Handy–Bessis bounds for a symmetric top in the potential 3 cos²θ + 5 cos⁶θ, with M = 1 and K = 1

A symmetric top, whose axis is at an angle θ to a field, has H = J² + V with V = 3 cos²θ + 5 cos⁶θ. Energies are in units of the rotational constant B, and leave out the constant (A − B)K². The angular momentum is M = 1 about the field and K = 1 about the axis, and J is not truncated. Bound the lowest level of this sector, E₀.

Bounds, including derived ones, are rounded outwards (lower ones down, upper ones up). Widths and widening factors come from the printed numbers.

Let z = cos θ, with a prime for d/dz. The lowest state has no node, so μₜ = ∫zᵗ Gψ dz, with G = (1 + z), are the moments of a positive measure. For a test function Gh, (H − E)Gh = GR with
  R = (z² − 1)h″ + (4z − 2)h′ + (5z⁶ + 3z² + 2 − E)h.
At E = E₀, ∫GRψ dz = 0. Taking h = zᵗ gives
  5μₜ₊₆ + 3μₜ₊₂ + [(t + 1)(t + 2) − E]μₜ − 2tμₜ₋₁ − t(t − 1)μₜ₋₂ = 0
With μ₀ = 1, in terms of E, μ₁, μ₂, μ₃, μ₄ and μ₅,
  μ₆ = −0.4 + 0.2E − 0.6μ₂
  μ₇ = 0.4 − 1.2μ₁ + 0.2Eμ₁ − 0.6μ₃
  μ₈ = 0.4 + 0.8μ₁ − 2.4μ₂ + 0.2Eμ₂ − 0.6μ₄
  μ₉ = 1.2μ₁ + 1.2μ₂ − 4μ₃ + 0.2Eμ₃ − 0.6μ₅

Their Hankel matrix must be positive, also when weighted by 1 − z². For instance,
  μ₄μ₆ − μ₅² = −0.4μ₄ + 0.2Eμ₄ − 0.6μ₂μ₄ − μ₅² ≥ 0
Where that fails, some h has R > 0, which the integral above forbids at E₀. At E = 3.38,
  h = −z² − 1.4z + 3.45
  h′ = −2z − 1.4
  h″ = −2
  R = −5z⁸ − 7z⁷ + 17.25z⁶ − 3z⁴ − 4.2z³ + 1.73z² + 0.332z + 0.039
R is positive for −1 < z < 1, with minimum 0.026 at z ≈ −0.0762. As h > 0 too, the local energy E + R/h exceeds E, and E₀ > 3.38 (Barta).
At E = 3.9,
  h = z² + 0.3z − 1.9
  h′ = 2z + 0.3
  h″ = 2
  R = 5z⁸ + 1.5z⁷ − 9.5z⁶ + 3z⁴ + 0.9z³ + 2.4z² − 3.37z + 1.01
R is positive for −1 < z < 1, with minimum 0.11 at z ≈ 0.521. Here h < 0, so the local energy E + R/h is below E, and E₀ < 3.9.
At E = 3.53,
  h = z⁴ − 2z³ + 8z² + 7.3z − 20.2
  h′ = 4z³ − 6z² + 16z + 7.3
  h″ = 12z² − 12z + 16
  R = 5z¹⁰ − 10z⁹ + 40z⁸ + 36.5z⁷ − 98z⁶ − 6z⁵ + 50.47z⁴ − 19.04z³ + 7.16z² − 1.969z + 0.306
R is positive for −1 < z < 1, with minimum 0.086 at z ≈ 0.833. Here h < 0, so the local energy E + R/h is below E, and E₀ < 3.53.
The table has the best bounds found as more moments are used, each with an exactly checked h. Diagonalization guides the search for E. The interval's width is relative to the first excitation energy in this sector, E₁ − E₀ ≈ 4.88.

moments up to | matrix size | E₀ | width | seconds
z⁶ | 4 | [1.9, 10.1] | 1.7 | 0.03
z⁸ | 5 | [3.40, 3.74] | 0.070 | 0.03
z¹⁰ | 6 | [3.434, 3.509] | 0.015 | 0.03
z¹² | 7 | [3.445, 3.489] | 0.0090 | 0.04
z¹⁴ | 8 | [3.4658, 3.4679] | 4.3×10⁻⁴ | 0.05
z¹⁶ | 9 | [3.46679, 3.46711] | 6.6×10⁻⁵ | 0.05
z²⁰ | 11 | [3.4669586, 3.4669610] | 4.9×10⁻⁷ | 0.09
z²⁴ | 13 | [3.46695976, 3.46695977] | 2.0×10⁻⁹ | 0.2

With moments up to z⁸: leaving out the matrix weighted by 1 − z² widens the interval to [2.5, 3.80], by a factor of 3.8.

E₀ is concave in the coefficient of z² in V, with slope ⟨z²⟩. The same method gives E₀ ≥ 3.3311951 at 2.4 and E₀ ≥ 3.5965489 at 3.6. The chords to E₀ ≤ 3.46695977 at 3 put ⟨z²⟩ in [0.215, 0.227], and diagonalization gives 0.221.

Perturbation theory about the free top multiplies its lowest state by 1 + h₁ + h₂ + …, with
  h₁ = (−4518z − 3618z² − 600z³ − 825z⁴ − 210z⁵ − 700z⁶)/7560
Its partial sums, of the terms as rounded, compare with the best bounds on E₀ as follows.

order | energy term | sum | (sum − nearer bound)/(E₁ − E₀)
0 and 1 | 436/105 ≈ 4.15238 | 4.15238 | 0.14
2 | ≈ −0.90805 | 3.24433 | −0.046
3 | ≈ 0.18621 | 3.43054 | −0.0075
4 | ≈ 0.10282 | 3.53336 | 0.014
5 | ≈ −0.07133 | 3.46203 | −0.0010
6 | ≈ −0.01985 | 3.44218 | −0.0051

Let E* be the lowest level for M = 2. With test functions (1 − z)^(1/2) (1 + z)^(3/2) h,
  R = (z² − 1)h″ + (6z − 2)h′ + (5z⁶ + 3z² + 6 − E)h
  5μₜ₊₆ + 3μₜ₊₂ + [(t + 2)(t + 3) − E]μₜ − 2tμₜ₋₁ − t(t − 1)μₜ₋₂ = 0
  μ₆ = −1.2 + 0.2E − 0.6μ₂
  μ₇ = 0.4 − 2.4μ₁ + 0.2Eμ₁ − 0.6μ₃
  μ₈ = 0.4 + 0.8μ₁ − 4μ₂ + 0.2Eμ₂ − 0.6μ₄
At E = 6.73,
  h = −z² − 0.8z + 4.5
  h′ = −2z − 0.8
  h″ = −2
  R = −5z⁸ − 4z⁷ + 22.5z⁶ − 3z⁴ − 2.4z³ + 0.23z² − 0.216z + 0.315
R is positive for −1 < z < 1, with minimum 0.077 at z ≈ 0.488. Also h > 0, so E* > 6.73.
At E = 7.2,
  h = z² + 0.2z − 2.4
  h′ = 2z + 0.2
  h″ = 2
  R = 5z⁸ + z⁷ − 12z⁶ + 3z⁴ + 0.6z³ + 5.6z² − 3.04z + 0.48
R is positive for −1 < z < 1, with minimum 0.088 at z ≈ 0.250. Here h < 0, so the local energy E + R/h is below E, and E* < 7.2.
Moments up to z²⁴ put E* in [6.87001118, 6.87001119], and E* − E₀ in [3.40305141, 3.40305143].